Pairing of 6 active spin-½ fermions in an evenly spaced ladder of 6-fold levels: quasi-spin bounds

The model keeps seven levels at ε = 0, 1, 2, 3, 4, 5, 6 (in model units), with room for Ω = 3, 3, 3, 3, 3, 3, 3 time-reversed pairs. All 6 spin-½ fermions are paired (seniority 0). With p_j pairs in level j, and S₊ = Σ S_j₊ creating a pair in any state,
H = 2 p₂ + 4 p₃ + 6 p₄ + 8 p₅ + 10 p₆ + 12 p₇ − G S₊S₋, G = 0.8.
Bound the lowest energy E in this sector.

Bounds are rounded outwards (lower ones down, upper ones up), and the terms that go into them to the safe side. Gaps come from the printed numbers, unless stated otherwise.

The levels are quasi-spins 3/2, 3/2, 3/2, 3/2, 3/2, 3/2, 3/2, with S_j₊S_j₋ = p_j(Ω_j − p_j + 1). The Fermi sea p = (3, 0, 0, 0, 0, 0, 0) gives E ≤ 0 − 0.8·(3·1) = −2.4. The total quasi-spin is ≤ 21/2, so its Casimir gives S₊S₋ ≤ 3·19 = 57 and E ≥ 0 − 0.8·57 = −45.6. The state φ that attains 57 fills each level to 1/7, and has energy (1/7)·126 − 45.6 ≤ −27.60.

Cooper pairs as bosons. Since p_j ≥ S_j₊S_j₋/Ω_j, Cauchy–Schwarz shows that each pair has at least the energy z, for any z < 0 with G Σ Ω_j/(2ε_j − z) ≤ 1. At z = −11.74 that sum is 0.8·(3/11.74 + 3/13.74 + 3/15.74 + 3/17.74 + 3/19.74 + 3/21.74 + 3/23.74) < 1, so E ≥ 3·(−11.74) ≥ −35.22.

Schur complement. The state φ draws 3 of 21 places without replacement, so its energy variance is (3·18/20)·[1092/21 − (126/21)²] ≤ 43.2. Orthogonal to φ the quasi-spin is ≤ 19/2, so S₊S₋ ≤ 2·18 and H ≥ 0 − 0.8·36 = −28.8. The lower root of (−27.6 − E)(−28.8 − E) = 43.2 gives E ≥ −34.80.

Two-level pieces. Write H as a sum of six pieces, each with one step of the spectrum and a share of G, so that E is at least the sum of their minima. With q pairs above level k, a piece is tridiagonal in q, for two quasi-spins that Perron–Frobenius makes maximal.
k | piece | quasi-spins | q | lowest ≥
1 | 2 q − 0.16 S₊S₋ | 3/2, 9 | 0 to 3 | −4.525
2 | 2 q − 0.176 S₊S₋ | 3, 15/2 | 0 to 3 | −6.439
3 | 2 q − 0.168 S₊S₋ | 9/2, 6 | 0 to 3 | −6.909
4 | 2 q − 0.144 S₊S₋ | 6, 9/2 | 0 to 3 | −6.405
5 | 2 q − 0.104 S₊S₋ | 15/2, 3 | 0 to 3 | −4.930
6 | 2 q − 0.048 S₊S₋ | 9, 3/2 | 0 to 3 | −2.432
Piece 1 has diagonal (−0.48, −1.52, −1.92, −1.68) and off-diagonal −0.16·(√54, √136, 12). Shifted by 4.525, its pivots are 4.05, 2.66, 1.30, 0.0043 > 0.
Piece 2 has diagonal (−2.112, −2.4, −1.984, −0.864) and off-diagonal −0.176·(√180, √280, √234). Shifted by 6.439, its pivots are 4.33, 2.75, 1.30, 0.0060 > 0.
Piece 3 has diagonal (−3.528, −2.704, −1.208, 0.96) and off-diagonal −0.168·(√252, √352, √270). Shifted by 6.909, its pivots are 3.38, 2.10, 0.973, 0.038 > 0.
Summing all six, E ≥ −31.64.

Barta. No off-diagonal element of H is positive, so E is at least the least local energy Hψ/ψ of any ψ > 0. With the amplitude Π x_j^p_j on each placement of the 3 pairs, Hψ/ψ = Σ 2ε_j p_j − G[3 + (Σ p_j/x_j)(Σ (Ω_j − p_j) x_j)]. For x = 1, 0.8544, 0.7459, 0.6618, 0.5947, 0.54, 0.4945, the five lowest of the 84 fillings p and the highest are
(0, 3, 0, 0, 0, 0, 0): 6 − 0.8·(3 + 3.51124·12.1107) ≥ −30.419
(0, 0, 0, 0, 3, 0, 0): 24 − 0.8·(3 + 5.04457·12.8898) ≥ −30.419
(0, 0, 0, 0, 0, 0, 3): 36 − 0.8·(3 + 6.06674·13.1904) ≥ −30.419
(3, 0, 0, 0, 0, 0, 0): 0 − 0.8·(3 + 3·11.6739) ≥ −30.418
(0, 0, 0, 0, 0, 3, 0): 30 − 0.8·(3 + 5.55556·13.0539) ≥ −30.418
(2, 0, 0, 0, 0, 0, 1): 12 − 0.8·(3 + 4.02225·12.1794) ≥ −29.591
So E ≥ −30.419.

The projected BCS state (S₁₊ + 0.86 S₂₊ + 0.75 S₃₊ + 0.67 S₄₊ + 0.6 S₅₊ + 0.54 S₆₊ + 0.49 S₇₊)³|0⟩/3! has a squared norm of about 181, the t³ coefficient of (1 + t)³ (1 + 0.7396 t)³ (1 + 0.5625 t)³ (1 + 0.4489 t)³ (1 + 0.36 t)³ (1 + 0.2916 t)³ (1 + 0.2401 t)³. It has ⟨p⟩ ≈ 0.767, 0.597, 0.470, 0.383, 0.313, 0.257, 0.214 and, from unrounded values, Σ 2ε_j⟨p_j⟩ ≤ 13.00356 and ⟨S₊S₋⟩ ≥ 53.92509, so E ≤ 13.00356 − 0.8·53.92509 ≤ −30.1365. Barta's least and greatest local energies Hψ/ψ for a converged ψ > 0 (84 components, 20 ms) give −30.1377 ≤ E ≤ −30.1376, with ⟨p⟩ ≈ 0.766, 0.599, 0.474, 0.380, 0.310, 0.256, 0.215. That upper bound is a gain of 27.7376 on the sea, of which this projected state misses 0.0040%.

The column G = 0.8 gives the gap from each lower bound above to −30.1376, as a share of that gain. The other two use their own gains, and retuned, unrounded bounds.
method | G = 0.2 | G = 0.8 | G = 3.2 | time
Casimir | 638% | 56% | 11% | <1 ms
bosons | 126% | 18% | 7.5% | 0.2 s
Schur | 530% | 17% | 0.14% | <1 ms
two-level pieces | 115% | 5.4% | 0.28% | 0.2 s
Barta | 44% | 1.0% | 0.046% | 50 ms